Casimir bounds for Cu₉Fe₂ as a sawtooth chain of 5 triangles

Sites 1, 2, 3, 5, 6, 7, 9, 10, 11 are Cu²⁺ (s = 1/2); sites 4, 8 are Fe³⁺ (s = 5/2). H = Σ J Sᵢ·Sⱼ over 15 bonds (model values, cm⁻¹):
J = 60 on 1–2, 2–3, 5–6, 6–7, 9–10, 10–11
J = 40 on 1–3, 3–5, 5–7, 7–9, 9–11
J = 20 on 3–4, 4–5, 7–8, 8–9
Bound E₀, the lowest of its 18,432 energies, by splitting H into solvable pieces.

Bounds are rounded outwards (lower ones down, upper ones up). Gaps, the slack and its shares come from the printed numbers.

If H is a sum of pieces, E₀ is at least the sum of their lowest eigenvalues. S(A) sums the spins on the sites A, so S(A)² = Σ s(s+1) + 2Σ Sᵢ·Sⱼ. Two such spins of sizes a and b, coupled to c (written a ⊗ b → c), have S(A)·S(B) = [c(c+1) − a(a+1) − b(b+1)]/2. Images are under (1 11)(2 10)(3 9)(4 8)(5 7).

Minimizing each bond, E₀ ≥ −6×60×(1/2)×(1/2 + 1) − 5×40×(1/2)×(1/2 + 1) − 4×20×(1/2)×(5/2 + 1) = −560. That would need S₃·S(1,2,4,5) = −3×0.75 − 1.75 = −4, below its minimum −2.5.

A star is a site with some of its neighbours. A linear program shares the couplings among stars:
  20 S₃·S(1,2,4,5) ≥ −20×(1/2)×(4 + 1) = −50; likewise S₉·S(7,8,10,11)
  20 S₅·S(3,4,6,7) ≥ −20×(1/2)×(4 + 1) = −50; likewise S₇·S(5,6,8,9)
  20 S₁·S(2,3) ≥ −20×(1/2)×(1 + 1) = −20; likewise S₁₁·S(9,10)
  40 S₂·S(1,3) ≥ −40×(1/2)×(1 + 1) = −40; likewise S₁₀·S(9,11)
  40 S₆·S(5,7) ≥ −40×(1/2)×(1 + 1) = −40
Pairs in several pieces get their full J: 40 + 20 = 60 on 1–2, 2–3, 5–6; 2×20 = 40 on 1–3, 3–5, 5–7 (and pairs equivalent by symmetry). So E₀ ≥ −2×50 − 2×50 − 2×20 − 2×40 − 40 = −360. No weights do better: ⟨Sᵢ·Sⱼ⟩ = −0.75 on 1–2, 10–11; −0.25 on 1–3, 2–3, 3–5, 5–7, 7–9, 9–10, 9–11; −1.75 on 3–4, 8–9; −1.5 on 4–5, 7–8; −0.5 on 5–6, 6–7 obeys all such inequalities at this energy. But it makes S(1,2,3)² = 2.25 + 2×(−0.75 − 2×0.25) = −0.25, below its minimum 0.75.

Adding triangles:
  20 S(1,2,3)² ≥ 20×(1/2)×(3/2) = 15; likewise S(9,10,11)²
  20 S₂·S(1,3) ≥ −20×(1/2)×(1 + 1) = −20; likewise S₁₀·S(9,11)
  10 S(3,4,5)² ≥ 10×(3/2)×(5/2) = 37.5; likewise S(7,8,9)²
  20 S₅·S(3,6) ≥ −20×(1/2)×(1 + 1) = −20; likewise S₇·S(6,9)
  20 S(5,6,7)² ≥ 20×(1/2)×(3/2) = 15
Pairs in several pieces get their full J: 40 + 20 = 60 on 1–2, 2–3, 5–6; 2×20 = 40 on 3–5 (and pairs equivalent by symmetry). Subtract the squares' s(s+1) terms, 220×0.75 + 20×8.75 = 340. So E₀ ≥ 2×15 − 2×20 + 2×37.5 − 2×20 + 15 − 340 = −300.

S(A)², S(B)² and S(A)·S(B) commute, so mixed pieces are solvable too, bonded or not:
  (20/3) S(3,5)·S(4,6) + (40/3) S(3,5)² − (2/3) S(4,6)² is least at 1 ⊗ 3 → 2: (20/3)×(−4) + (40/3)×2 − (2/3)×12 = −8 [2 images]
  (28/3) S₅·S(3,4,6) + (2/3) S(3,4,6)² is least at 1/2 ⊗ 7/2 → 3: (28/3)×(−9/4) + (2/3)×(63/4) = −21/2 [2 images]
  30 S(1,2,3)² ≥ 30×(1/2)×(3/2) = 45/2; likewise S(9,10,11)²
  12 S₃·S(4,5) + 2 S(4,5)² is least at 1/2 ⊗ 2 → 3/2: 12×(−3/2) + 2×6 = −6 [2 images]
  −8 S₃·S(5,6) + 2 S(5,6)² is least at 1/2 ⊗ 1 → 3/2: −8×(1/2) + 2×2 = 0 [2 images]
  20 S(5,6,7)² ≥ 20×(1/2)×(3/2) = 15
  −20 S₁·S₃ ≥ −20×(1/2)×(1/2) = −5; likewise S₉·S₁₁
Pairs in several pieces get their full J: 60 − 20 = 40 on 1–3; 12 + 20/3 + 4/3 = 20 on 3–4; 80/3 + 12 + 28/3 − 8 = 40 on 3–5; 20/3 + 4/3 − 8 = 0 on 3–6; 28/3 + 20/3 + 4 = 20 on 4–5; 4/3 − 4/3 = 0 on 4–6; 40 + 28/3 + 20/3 + 4 = 60 on 5–6 (and pairs equivalent by symmetry). Subtract the squares' s(s+1) terms, (920/3)×(3/4) + 4×(35/4) = 265. So E₀ ≥ −2×8 − 2×21/2 + 2×45/2 − 2×6 + 15 − 2×5 − 265 = −264.

Any state's mean energy bounds E₀ from above. A collinear state with 2, 4, 6, 8, 10 down frustrates 1–3, 3–5, 5–7, 7–9, 9–11 and gives −4×25 − 6×15 + 5×10 = −140. In a coupled state Sᵢ acts as gᵢS(A) (projection theorem), with g = 1 at first. Joining A to B adds the energy K times the product S(A)·S(B), where K = Σ J gᵢgⱼ over the bonds between them:
  Align S(5,7) to 1: g = 1/2, inner bonds 40×0.25 = 10.
  S₁₀ with S₁₁, 1/2 ⊗ 1/2 → 0: product (0 − 0.75 − 0.75)/2 = −0.75, K = 60, energy −45.
  S₁ with S₂, 1/2 ⊗ 1/2 → 0: product (0 − 0.75 − 0.75)/2 = −0.75, K = 60, energy −45.
  S(5,7) with S₆, 1 ⊗ 1/2 → 1/2: product (0.75 − 2 − 0.75)/2 = −1, K = 2×60×(1/2) = 60, energy −60; g scales by (2 − 1)/0.75 = 4/3 and −1/3.
  S₃ with S₄, 1/2 ⊗ 5/2 → 2: product (6 − 0.75 − 8.75)/2 = −1.75, K = 20, energy −35; g scales by (0.75 − 1.75)/6 = −1/6 and 7/6.
  S₈ with S₉, 5/2 ⊗ 1/2 → 2: product (6 − 8.75 − 0.75)/2 = −1.75, K = 20, energy −35; g scales by (8.75 − 1.75)/6 = 7/6 and −1/6.
  S(3,4) with S(8,9), 2 ⊗ 2 → 4: product (20 − 6 − 6)/2 = 4, K = 0, energy 0; g scales by 1/2 and 1/2.
  S(3,4,8,9) with S(5,6,7), 4 ⊗ 1/2 → 7/2: product (15.75 − 20 − 0.75)/2 = −2.5, K = 2×40×(−1/12)×(2/3) + 2×20×(7/12)×(2/3) = 100/9, energy −250/9.
So E₀ ≤ 10 − 2×45 − 60 − 2×35 − 250/9 = −2140/9, with S = 7/2 carried by S(3…9).

method | certified E₀ | relative gap to −249.35
15 bonds | ≥ −560.00 | 125%
+ 51 stars | ≥ −360.00 | 44%
+ 5 triangles | ≥ −300.00 | 20%
13 pieces as above | ≥ −264.00 | 5.9%
best mixed pieces found on pairs, ≤ 6 connected sites, stars or bicliques (0.2 s) | ≥ −262.60 | 5.3%
SDP, ⟨O†O⟩ ≥ 0 for O linear in the spins (30 moments, <0.1 s) | ≥ −338.76 | 36%
SDP, O quadratic (586 moments, 0.5 s) | ≥ −250.17 | 0.33%
collinear | ≤ −140.00 | 44%
coupled | ≤ −237.77 | 4.6%
diagonalization (blocks ≤ 482, 0.3 s) | −249.36 to −249.35 | 0

Uncertified ⟨Sᵢ·Sⱼ⟩, averaged over images, in the ground state (coupled state in brackets): −0.71 (−0.75) on 1–2, 0.15 (0.00) on 1–3, −0.19 (0.00) on 2–3, −1.67 (−1.75) on 3–4, 0.18 (0.14) on 3–5, −1.41 (−0.97) on 4–5, −0.43 (−0.50) on 5–6, 0.16 (0.25) on 5–7. The last split's slack, −249.35 + 264 = 14.65, divides among its pieces by how far their means in that state (from unrounded correlations) exceed their minima:
piece | mean | minimum | share with images
−20 S₁·S₃ | −2.94 | −5 | 28%
12 S₃·S(4,5) + 2 S(4,5)² | −4.52 | −6 | 20%
(20/3) S(3,5)·S(4,6) + (40/3) S(3,5)² − (2/3) S(4,6)² | −6.63 | −8 | 19%
20 S(5,6,7)² | 17.2 | 15 | 15%
(28/3) S₅·S(3,4,6) + (2/3) S(3,4,6)² | −9.87 | −10.5 | 9%
−8 S₃·S(5,6) + 2 S(5,6)² | 0.56 | 0 | 8%
30 S(1,2,3)² | 22.63 | 22.5 | 2%
Rounding makes the shares total 101%.

Diagonalization finds S = 7/2 for the ground state. It puts other total spins, led by 5/2, above −247.28, so at least 2.07 cm⁻¹ higher.